The one-dimensional soft-Coulomb model of [He–H–H–He]²⁺

Four electrons on a continuous line repel by w(r) = 1/√(r² + 1), in atomic units. Fixed nuclei of charges 2, 1, 1 and 2 at x = −4.75, −2.25, 0.75 and 4.75 attract each with v(x) = −2/√((x + 4.75)² + 1) − 1/√((x + 2.25)² + 1) − 1/√((x − 0.75)² + 1) − 2/√((x − 4.75)² + 1). E is the lowest singlet. Nuclear repulsion is not included.

Bounds, including those on v, orbital energies and Onsager's cost, are rounded outwards (lower ones down, upper ones up). Gaps and the percentage recovered come from the printed numbers.

Cutting the line at ±12 with Neumann conditions can only lower E, and v ≥ −0.573 outside. With one, two, three or four electrons out there, their repulsion dropped and the rest bounded as below, the energy is at least −5.928 − 0.573 = −6.501, −4.331 − 2 × 0.573 = −5.477, −2.343 − 3 × 0.573 = −4.062 or −4 × 0.573 = −2.292. So a lower bound for |x| < 12 holds on the whole line, up to −6.501.

At the nuclei, v(−4.75) = −2 − 1/√7.25 − 1/√31.25 − 2/√91.25 = −2.760, v(−2.25) = −2/√7.25 − 1 − 1/√10 − 2/√50 = −2.342, v(0.75) = −2/√31.25 − 1/√10 − 1 − 2/√17 = −2.159 and v(4.75) = −2/√91.25 − 1/√50 − 1/√17 − 2 = −2.593. Inside the cuts, orbitals 1 to 6 have energies of at least −2.343, −2.109, −1.985, −1.781, −1.476, −1.288. Dropping w gives E ≥ −2 × 2.343 − 2 × 2.109 = −8.904.

Onsager: w is positive definite, so the four electrons with countercharges 1.2, 0.7, 0.6 and 1.2 at −4.75, −2.25, 0.75 and 4.75 have energy ≥ 0, self-terms included. In place of their repulsion, v becomes −0.8/√((x + 4.75)² + 1) − 0.3/√((x + 2.25)² + 1) − 0.4/√((x − 0.75)² + 1) − 0.8/√((x − 4.75)² + 1), at a cost of ½(4 + 1.2² + 0.7² + 0.6² + 1.2²)w(0) + 0.84w(2.5) + 0.42w(3) + 0.72w(4) + 0.72w(5.5) + 0.84w(7) + 1.44w(9.5) ≤ 4.883. The new levels inside the cuts give E ≥ −2 × 0.833 − 2 × 0.770 − 4.883 = −8.089, recovering 46% of w's effect (about 1.78).

A preliminary trial state gives E ≤ −7.11. Bazley's inequality w ≥ P[P(w + c)⁻¹P]⁻¹P − c holds for any projection P and shift c > 0. If P keeps the orbital products with energy under the cutoff −7.11 + 6c, all others stay at or above −7.11, and a finite matrix gives the bound. Projected singly, the pairs in the orbitals (1,1,2,2), even or odd under exchange, would trade means for harmonic means:
pair | number | ⟨w⟩ | 1/⟨1/(w + 0.02)⟩ − 0.02
(1,1) even | 1 | 0.694 | 0.605
(1,2) odd | 3 | 0.125 − 0.001 ≈ 0.124 | 0.119
(1,2) even | 1 | 0.125 + 0.001 ≈ 0.126 | 0.119
(2,2) even | 1 | 0.706 | 0.596
First order is about −8.904 + 0.694 + 3 × 0.124 + 0.126 + 0.706 ≈ −7.006. The cutoff −6.99 keeps 117 singlets and gives −7.137. The best trial state's main configurations in the first eight orbitals have these uncertified weights.
orbitals | energy | in that matrix's lowest state | in the best trial state
(1,1,2,2) | −2 × 2.343 − 2 × 2.109 = −8.904 | 0.6980 | 0.6685
(1,1,2,3) | −2 × 2.343 − 2.109 − 1.985 = −8.780 | 0.1246 | 0.1333
(1,1,2,4) | −2 × 2.343 − 2.109 − 1.781 = −8.576 | 0.0781 | 0.0858
(1,1,3,4) | −2 × 2.343 − 1.985 − 1.781 = −8.452 | 0.0132 | 0.0139
(1,1,2,6) | −2 × 2.343 − 2.109 − 1.288 = −8.083 | 0.0099 | 0.0104
(2,2,3,3) | −2 × 2.109 − 2 × 1.985 = −8.188 | 0.0097 | 0.0104
(1,1,3,3) | −2 × 2.343 − 2 × 1.985 = −8.656 | 0.0095 | 0.0100
all others | – | 0.0570 | 0.0677

Rayleigh–Ritz with walls at ±12 gives upper bounds, and gaps are relative to w's effect, 1.78.
c | cutoff | Neumann states | lower | upper | gap | time
0.02 | −6.99 | 117 | −7.137 | −7.118 | 1.1% | 0.12 s
0.15 | −6.21 | 357 | −7.1283 | −7.1221 | 0.35% | 0.21 s
0.3 | −5.31 | 930 | −7.1256 | −7.1230 | 0.15% | 0.69 s
At the fixed cutoff −6.21, c = 0.0075 gives −7.1304, c = 0.075 gives −7.1292, c = 0.15 gives −7.1283 and c = 0.165 gives only the omitted states' −6.21 − 6 × 0.165 = −7.2. Altogether −7.1256 ≤ E ≤ −7.1230.

Moving the four nuclei gives:
spacings | nuclear repulsion | that plus E
1.5, 2, 3 | 3.7390 | [−4.5306, −4.5274]
2, 2.5, 3.5 | 3.0741 | [−4.5519, −4.5471]
2.5, 3, 4 | 2.60343 | [−4.5222, −4.5195]
3, 3.5, 4.5 | 2.2554 | [−4.4833, −4.4786]
4, 4.5, 5.5 | 1.7775 | [−4.4145, −4.4069]
So along this path the total has a local minimum between (1.5, 2, 3) and (2.5, 3, 4).